Testing the textbook uncertainty estimate for a three-term power-law potential in three dimensions

(a) A particle in three dimensions has H = −∇² + V with V = r/2 − 4/r + 8/r² (ħ²/2m = 1). E₀ is its lowest energy with angular momentum ℓ = 3. The kinetic energy here is at least (81/4)/⟨r²⟩. Let C be the minimum over s > 0 of F = 81/(4s²) + V(s). Prove or refute the claim E₀ ≥ C.
(b) As in (a), with V = r/2 − 10/r + 8/r².
(c) As in (a), with V = r/2 − 16/r + 8/r².

Bounds, including those on C, are rounded outwards (lower ones down, upper ones up). Gaps and percentages come from the rounded numbers as printed.

(a) Writing ψ = r³Yf(r), with Y a spherical harmonic, makes f a radial function in 9 dimensions, with ∇²f = f″ + 8f′/r and weight r⁸.

Jensen's inequality would settle it if V were convex in r², but r/2 and −4/r are concave in it. Here F = s/2 − 4/s + 113/(4s²), and
  s²(F − 1099/400) = s³/2 − 1099s²/400 − 4s + 113/4 = (1/2)s(s − 43/10)² + (621/400)(s − 883/207)² + 11/27600 ≥ 0
while F(13/3) = 13/6 − 12/13 + 1017/676 = 5573/2028 < 2.749. So C is at most that, and at least 1099/400 > 2.747.

Take f = φ = r⁴ e^(−2r), so that f′/φ = 4/r − 2. Averaging over the normalized φ², ⟨rⁿ⁺¹⟩/⟨rⁿ⟩ = (n + 17)/4, so ⟨1/r²⟩ = 1/15, ⟨1/r⟩ = 1/4 and ⟨r⟩ = 17/4. Then
  kinetic = ⟨4 − 16/r + 16/r²⟩ = 4 − 4 + 16/15 = 16/15
  potential = ⟨r/2 − 4/r + 8/r²⟩ = 17/8 − 1 + 8/15 = 199/120
and E₀ ≤ 16/15 + 199/120 = 109/40 = 2.725. That is less than C, so the claim is false.

A valid lower bound. For real W(r), integrating ‖f′ + Wf‖² by parts gives H = A†A + U, with A = d/dr + W and U = V + div W − W², where div W = W′ + 8W/r (it is enough to treat f that vanish near r = 0). As A†A ≥ 0, E₀ ≥ inf U, and a number lies under U if the difference can be written with no negative term. With W = a, U = r/2 − a² + (8a − 4)/r + 8/r², and inf U is largest near a = 1.00. For W = 1,
  div W = 8/r and W² = 1
  U = r/2 − 1 + 4/r + 8/r²
  r²(U − 5/2) = r³/2 − 7r²/2 + 4r + 8 = (r − 4)²(r/2 + 1/2) ≥ 0
so E₀ ≥ 5/2 = 2.5.

So 2.500 ≤ E₀ ≤ 2.725, a gap of 13% of the height above the bottom of the well (1.80). Numerically (uncertified) E₀ ≈ 2.7210. On the same scale the lower bound misses it by 12%, and the upper by 0.22%. C ≈ 2.7476 lies above the numerical E₀ by 1.5% of that scale.

(b) Jensen's inequality would settle it if V were convex in r², but r/2 and −10/r are concave in it. Here F = s/2 − 10/s + 113/(4s²), and
  s²(F − 67/56) = s³/2 − 67s²/56 − 10s + 113/4 = (s − 7/2)²(s/2 + 129/56) + 1/32 ≥ 0
while F(7/2) = 7/4 − 20/7 + 113/49 = 235/196 < 1.199. So C is at most that, and at least 67/56 > 1.196.

Take f = φ = r² e^(−2r), so that f′/φ = 2/r − 2. Averaging over the normalized φ², ⟨rⁿ⁺¹⟩/⟨rⁿ⟩ = (n + 13)/4, so ⟨1/r²⟩ = 4/33, ⟨1/r⟩ = 1/3 and ⟨r⟩ = 13/4. Then
  kinetic = ⟨4 − 8/r + 4/r²⟩ = 4 − 8/3 + 16/33 = 20/11
  potential = ⟨r/2 − 10/r + 8/r²⟩ = 13/8 − 10/3 + 32/33 = −65/88
and E₀ ≤ 20/11 − 65/88 = 95/88 < 1.080. That is less than C, so the claim is false.

A valid lower bound. With W = b + a/r, U = r/2 − b² + (−2ab + 8b − 10)/r + (−a² + 7a + 8)/r², and inf U is largest near a = −1.00 and b = 1.53. For W = 3/2 − 1/r,
  div W = 12/r − 7/r² and W² = 9/4 − 3/r + 1/r²
  U = r/2 − 9/4 + 5/r
  r(U − 69/76) = r²/2 − 60r/19 + 5 = (1/2)(r − 60/19)² + 5/361 ≥ 0
so E₀ ≥ 69/76 > 0.907.

So 0.907 ≤ E₀ ≤ 1.080, a gap of 5.1% of the height above the bottom of the well (3.42). Numerically (uncertified) E₀ ≈ 1.0554. On the same scale the lower bound misses it by 4.3%, and the upper by 0.72%. C ≈ 1.1990 lies above the numerical E₀ by 4.2% of that scale.

(c) Jensen's inequality would settle it if V were convex in r², but r/2 and −16/r are concave in it. Here F = s/2 − 16/s + 113/(4s²), and
  s²(F + 3/4) = s³/2 + 3s²/4 − 16s + 113/4 = (s − 3)²(s/2 + 7/4) + 2(s − 5/2)² ≥ 0
while F(3) = 3/2 − 16/3 + 113/36 = −25/36 < −0.694. So C is at most that, and at least −3/4 = −0.75.

Take f = φ = r e^(−2r), so that f′/φ = 1/r − 2. Averaging over the normalized φ², ⟨rⁿ⁺¹⟩/⟨rⁿ⟩ = (n + 11)/4, so ⟨1/r²⟩ = 8/45, ⟨1/r⟩ = 2/5 and ⟨r⟩ = 11/4. Then
  kinetic = ⟨4 − 4/r + 1/r²⟩ = 4 − 8/5 + 8/45 = 116/45
  potential = ⟨r/2 − 16/r + 8/r²⟩ = 11/8 − 32/5 + 64/45 = −1297/360
and E₀ ≤ 116/45 − 1297/360 = −41/40 = −1.025. That is less than C, so the claim is false.

A valid lower bound. With W = b + a/r, U = r/2 − b² + (−2ab + 8b − 16)/r + (−a² + 7a + 8)/r², and inf U is largest near a = −1.00 and b = 1.93. For W = 2 − 1/r,
  div W = 16/r − 7/r² and W² = 4 − 4/r + 1/r²
  U = r/2 − 4 + 4/r
  r(U + 20/17) = r²/2 − 48r/17 + 4 = (1/2)(r − 48/17)² + 4/289 ≥ 0
so E₀ ≥ −20/17 > −1.177.

So −1.177 ≤ E₀ ≤ −1.025, a gap of 2.3% of the height above the bottom of the well (6.47). Numerically (uncertified) E₀ ≈ −1.0370. On the same scale the lower bound misses it by 2.2%, and the upper by 0.19%. C ≈ −0.7114 lies above the numerical E₀ by 5.0% of that scale.